The first gap of a non-separable two-dimensional optical lattice, without searching the zone

An atom in the infinite continuum has H = −(∂x² + 2∂y²) + V, of period 2π in each coordinate, with

V = −0.6 C₁ − 0.5 C₂ − 0.2 C₃ − 0.2 C₄ − 0.2 C₅
C₁ = cos x
C₂ = cos y
C₃ = cos 2y
C₄ = cos 2x cos y
C₅ = cos x cos 3y

All quantities are dimensionless, and Eₙ(k) is the nth Bloch level. Bound Δ = min E₂(k) − max E₁(k).

Bounds are rounded outwards (lower ones down, upper ones up). Percentages and bounds on Δ come from the printed numbers.

First compare with separable potentials. For factors in [−1, 1], a product falls short of 1 by at most the sum of their shortfalls, and is at most the mean of their squares. Both bounds are exact at the origin:

−1 + cos 2x + cos y ≤ C₄ ≤ 1/2 + (1/4) cos 4x + (1/4) cos 2y
−1 + cos x + cos 3y ≤ C₅ ≤ 1/2 + (1/4) cos 2x + (1/4) cos 6y
V ≥ V₋ = −0.2 − 0.6 cos x − 0.05 cos 2x − 0.05 cos 4x − 0.5 cos y − 0.25 cos 2y − 0.05 cos 6y
V ≤ V₊ = 0.4 − 0.8 cos x − 0.2 cos 2x − 0.7 cos y − 0.2 cos 2y − 0.2 cos 3y

Their bands are sums of one-dimensional bands, whose edges are periodic or antiperiodic levels. Leaving out the constants:

axis | V₋: band 1 starts above | V₋: band 2 starts above | V₊: band 1 ends below
x | −0.164 | 0.505 | −0.254
y | −0.071 | 0.744 | 0.098

So E₁ ≤ 0.4 − 0.254 + 0.098 = 0.244 and, exciting along x, E₂ ≥ −0.2 + 0.505 − 0.071 = 0.234. These bounds overlap, so they don't decide whether there is a gap.

Next put walls at x, y = ±π. Every Bloch state is allowed by free (Neumann) walls, and every state within hard (Dirichlet) walls obeys any Bloch condition. So at all k, E₂ is at least the second free level N₂, and E₁ at most the first hard level D₁. The box's states separate by parity. Term by term, V ≥ v = −(0.6×1 + 0.5×1 + 0.2×1 + 0.2×1 + 0.2×1) = −1.7.

The factor cosⁿ(x/2) vanishes on the walls, and has ⟨−∂x²⟩ = n²/(8n − 4) and ⟨cos hx⟩ = n!²/[(n − h)!(n + h)!]. The product with n = 2 and 1 has kinetic energy 1/3 + 1/2, and ⟨C₁⟩ = 2/3, ⟨C₂⟩ = 1/2, ⟨C₃⟩ = 0, ⟨C₄⟩ = 1/12 and ⟨C₅⟩ = 0. So D₁ ≤ 0.167, which with the bound from V₋ gives Δ ≥ 0.067.

N₂ is the least of the second all-even free level and the other parities' lowest ones. To see how one is bounded, take the lowest that is odd only in x.

function | kinetic energy t | mean square
f₁ = sin(x/2) | 0.25 | 1/2
f₂ = sin(3x/2) | 2.25 | 1/2
f₃ = sin(x/2) cos y | 2.25 | 1/4
f₄ = sin(3x/2) cos y | 4.25 | 1/4
f₅ = sin(5x/2) | 6.25 | 1/2
f₆ = sin(5x/2) cos y | 8.25 | 1/4
f₇ = sin(x/2) cos 2y | 8.25 | 1/4
f₈ = sin(3x/2) cos 2y | 10.25 | 1/4
f₉ = sin(5x/2) cos 2y | 14.25 | 1/4
f₁₀ = sin(x/2) cos 3y | 18.25 | 1/4
f₁₁ = sin(3x/2) cos 3y | 20.25 | 1/4
f₁₂ = sin(x/2) cos 4y | 32.25 | 1/4
f₁₃ = sin(3x/2) cos 4y | 34.25 | 1/4

C₁f₁ = −(1/2) f₁ + (1/2) f₂
C₂f₁ = f₃
C₃f₁ = f₇
C₄f₁ = −(1/2) f₄ + (1/2) f₆
C₅f₁ = −(1/2) f₁₀ + (1/2) f₁₁
Vf₁ = 0.3 f₁ − 0.3 f₂ − 0.5 f₃ + 0.1 f₄ − 0.1 f₆ − 0.2 f₇ + 0.1 f₁₀ − 0.1 f₁₁
C₁f₃ = −(1/2) f₃ + (1/2) f₄
C₂f₃ = (1/2) f₁ + (1/2) f₇
C₃f₃ = (1/2) f₃ + (1/2) f₁₀
C₄f₃ = −(1/4) f₂ + (1/4) f₅ − (1/4) f₈ + (1/4) f₉
C₅f₃ = −(1/4) f₇ + (1/4) f₈ − (1/4) f₁₂ + (1/4) f₁₃
Vf₃ = −0.25 f₁ + 0.05 f₂ + 0.2 f₃ − 0.3 f₄ − 0.05 f₅ − 0.2 f₇ − 0.05 f₉ − 0.1 f₁₀ + 0.05 f₁₂ − 0.05 f₁₃

Orthogonal to f₁ and f₃, H ≥ t + v ≥ 2.25 − 1.7 = 0.55. So E = 0.22 is a lower bound if the Schur complement of H − E on f₁ and f₃ is nonnegative. Each other function lowers that by at most the product of its couplings over t + v − E, which leaves 1/2 × [[a, b], [b, c]], with
a = 0.33 − 0.09/0.33 − 0.005/2.33 − 0.025/6.33 − 0.005/16.33 − 0.005/18.33 ≥ 0.05
c = 1.115 − 0.0025/0.33 − 0.045/2.33 − 0.0025/4.33 − 0.02/6.33 − 0.00125/12.33 − 0.005/16.33 − 0.00125/30.33 − 0.00125/32.33 ≥ 1.083
|b| = |−0.25 + 0.015/0.33 + 0.015/2.33 − 0.02/6.33 + 0.005/16.33| ≤ 0.201
As a > 0 and ac ≥ b², this level is at least 0.22. That is no better than the 0.234 from V₋.

In large bases of sines and cosines, Ritz's method and a Schur complement, with V ≥ −1.7 on the omitted functions, give:

walls | first function | its energy | lowest level | second level
free | 1 | 0 | [−0.235, −0.234] | [1.036, 1.037]
free | sin(y/2) | 0.75 | [0.591, 0.592] | –
free | sin(x/2) | 0.55 | [0.43615, 0.43616] | –
free | sin(x/2) sin(y/2) | 1.3 | [1.223, 1.224] | –
hard | cos(x/2) cos(y/2) | 0.2 | [0.11095, 0.11096] | –

So N₂ ≥ 0.43615, from the sin(x/2) level, D₁ ≤ 0.11096, and Δ ≥ 0.32519. Conversely, E₂ ≤ 0.43616 at k = (1/2, 0) and E₁ ≥ 0.11095 at (1/2, 1/2), so Δ ≤ 0.32521. Reflected in the walls, a box's states are Bloch states, and here the walls lose nothing within the precision. Smaller bases, with at least one function for each level, fall short of that upper bound on Δ as follows.

kinetic energy up to | free functions | N₂ ≥ | D₁ ≤ | Δ ≥ | relative shortfall | time
1 | 5 | −0.37 | 0.21 | −0.58 | 278% | 13 ms
2.5 | 9 | 0.434 | 0.201 | 0.233 | 28% | 15 ms
5 | 16 | 0.4346 | 0.1188 | 0.3158 | 2.9% | 9 ms
10 | 28 | 0.4361 | 0.1147 | 0.3214 | 1.2% | 14 ms
20 | 51 | 0.43613 | 0.11128 | 0.32485 | 0.11% | 10 ms
40 | 98 | 0.43615 | 0.11097 | 0.32518 | 0.0092% | 14 ms

Moving one pair of walls to 0 and 2π gives N₂ ≥ −0.167 and D₁ ≤ 0.735 for x; N₂ ≥ 0.046 and D₁ ≤ 0.666 for y. Each of these fails to separate the bands.